Ground-space overlaps and the gap of the q-deformed AKLT chain at q = 4/3

On an infinite chain with the spin-1 states |+⟩, |0⟩, |−⟩, Ω has amplitudes ⋯A(s₁)A(s₂)⋯, where
A(+) = [[0,25], [0,0]]
A(0) = [[9,0], [0,−16]]
A(−) = [[0,0], [−12,0]]
In H = Σhᵢ, each h projects 2 adjacent sites on the kernel of their density matrix in Ω. Bound the bulk gap Δ.

All bounds are rounded outwards (lower ones down, upper ones up). Percentages come from the printed bounds.

The entries of A(s₁)A(s₂) give the 2-site states that occur in Ω:
(1,1): −300|+−⟩ + 81|00⟩
(1,2): −400|+0⟩ + 225|0+⟩
(2,1): 192|0−⟩ − 108|−0⟩
(2,2): 256|00⟩ − 300|−+⟩
They span 4 of 9 dimensions. Products of length 2 span all 2×2 matrices and 3 sites have exactly 4 zero-energy states. So on any longer stretch those differ only by their end indices, and Ω is the infinite chain's only one.

Lower bounds. Let εₘ be the least nonzero level of m consecutive terms with open ends. Terms more than 1 apart commute, so their products are ≥ 0, and ‖h‖ ≤ 1. Squaring the block and adding its translates, as Knabe did, then gives Δ ≥ (mεₘ − 1)/(m − 1). Gosset and Mozgunov's weights j(m + 1 − j) on the terms give (28/27)(ε₆ − 3/28) at m = 6. A semidefinite program also finds a γ for which H² − γH splits into positive m-term pieces and positive distant products, so Δ ≥ γ.
m | largest matrix | εₘ ≥ | Knabe | Gosset–Mozgunov | unknowns in the program | γ | seconds
2 | 7 | 0.5727 | 0.1454 | 0.1454 | 5 | 0.1454 | 0.04
3 | 19 | 0.5113 | 0.266 | 0.293 | 59 | 0.377 | 0.07
4 | 51 | 0.4778 | 0.303 | 0.330 | 525 | 0.41147 | 0.3
5 | 141 | 0.4609 | 0.326 | 0.347 | 4407 | 0.41229 | 15
6 | 393 | 0.4492 | 0.339 | 0.354 | – | not run | 0.4

The transfer map E(X) = ΣA(s)XA(s)ᵀ is [[81,625], [144,256]] on X₁₁,X₂₂ and −144 on X₁₂ (likewise transposed). From (x + 144)³(x − 481) = 0 its top eigenvalue is λ = 481, with left eigenvector L = diag(9, 25) and right R = diag(25, 16). The next in modulus is −144, so the correlation length is 0.829.

Inner products of n-site ground states are entries of Eⁿ. They fix δ = ‖G_XY G_YZ − G_XYZ‖, where G projects on the zero-energy states of adjacent stretches X, Y, Z. Following Fannes, Nachtergaele and Werner, cover the chain by blocks XY of m terms, s = |X| = |Z| sites apart. Each is at least εₘ(1 − G), and those projectors add up to an operator with gap at least 1 − 2δ. Averaging over the s placements gives Δ ≥ (s/m)εₘ(1 − 2δ):
2+1+2 sites: δ ≤ 0.379, Δ ≥ (2/2)·0.5727·0.242 ≥ 0.138
2+2+2 sites: δ ≤ 0.105, Δ ≥ (2/3)·0.5113·0.79 ≥ 0.269
3+2+3 sites: δ ≤ 0.0919, Δ ≥ (3/4)·0.4778·0.8162 ≥ 0.292
3+3+3 sites: δ ≤ 0.0276, Δ ≥ (3/5)·0.4609·0.9448 ≥ 0.261
4+3+4 sites: δ ≤ 0.0274, Δ ≥ (4/6)·0.4492·0.9452 ≥ 0.283
Nachtergaele's martingale method instead sorts an excitation by the leftmost site Z at which it leaves the ground space. If YZ has n sites and m terms, X is infinite and δ√n < 1, then Δ ≥ εₘ(1 − δ√n)²/m:
∞+2+1 sites: δ ≤ 0.101, δ√3 ≤ 0.175, Δ ≥ 0.5727·0.825²/2 ≥ 0.194
∞+3+1 sites: δ ≤ 0.0308, δ√4 ≤ 0.062, Δ ≥ 0.5113·0.938²/3 ≥ 0.149
∞+4+1 sites: δ ≤ 0.00915, δ√5 ≤ 0.021, Δ ≥ 0.4778·0.979²/4 ≥ 0.114
∞+5+1 sites: δ ≤ 0.00275, δ√6 ≤ 0.007, Δ ≥ 0.4609·0.993²/5 ≥ 0.0908
∞+6+1 sites: δ ≤ 0.000821, δ√7 ≤ 0.003, Δ ≥ 0.4492·0.997²/6 ≥ 0.0744

One site has density matrix [[144,0,0], [0,193,0], [0,0,144]]/481. A single mode Σₓe^(ikx)(Oₓ − ⟨O⟩)Ω is orthogonal to Ω, so Δ is at most its energy f/S, where f and S are the Fourier sums over all x of ⟨O₀†HOₓ⟩ and of the connected Cₓ = ⟨O₀†Oₓ⟩. Cₓ and S come from unrounded values. Leaving out each O that repeats a bound:
O | ⟨O⟩ | C₀, C₁, C₂ | f | k | S | Δ ≤
Sᶻ | 0 | 288/481, −0.389, 0.116 | 0.366 − 0.366 cos k | π | 576/337 | 0.429
|+⟩⟨+| | 144/481 | 0.210, −0.0896, 0.0268 | 0.183 − 0.0766 cos k | π | 0.466 | 0.558
|+⟩⟨0| | 0 | 193/481, −0.0896, 0.0268 | 0.428 − 0.0385 cos k | π | 0.657 | 0.711
|+⟩⟨−| | 0 | 144/481, 0, 0 | 0.522 − 0.0766 cos k | 0 | 144/481 | 1.49
|0⟩⟨+| | 0 | 144/481, −0.0896, 0.0268 | 0.339 − 0.0995 cos k | π | 0.555 | 0.791
|0⟩⟨0| | 193/481 | 0.240, 0.0305, −0.00913 | 0.366 + 0.0595 cos k | π/2 | 0.257 | 1.43
Optimizing a plane wave of one tensor that replaces the A's on 1, 2, 3, 4, 5 sites (8, 24, 72, 216, 648 parameters, 2 s) gives Δ ≤ 0.429, 0.41266, 0.41245, 0.41244, 0.41244 at k = π.

So 0.41229 ≤ Δ ≤ 0.41244, a width of 0.036% of the upper bound. Overlapping blocks reach 71% of the upper bound, and the martingale method 47%.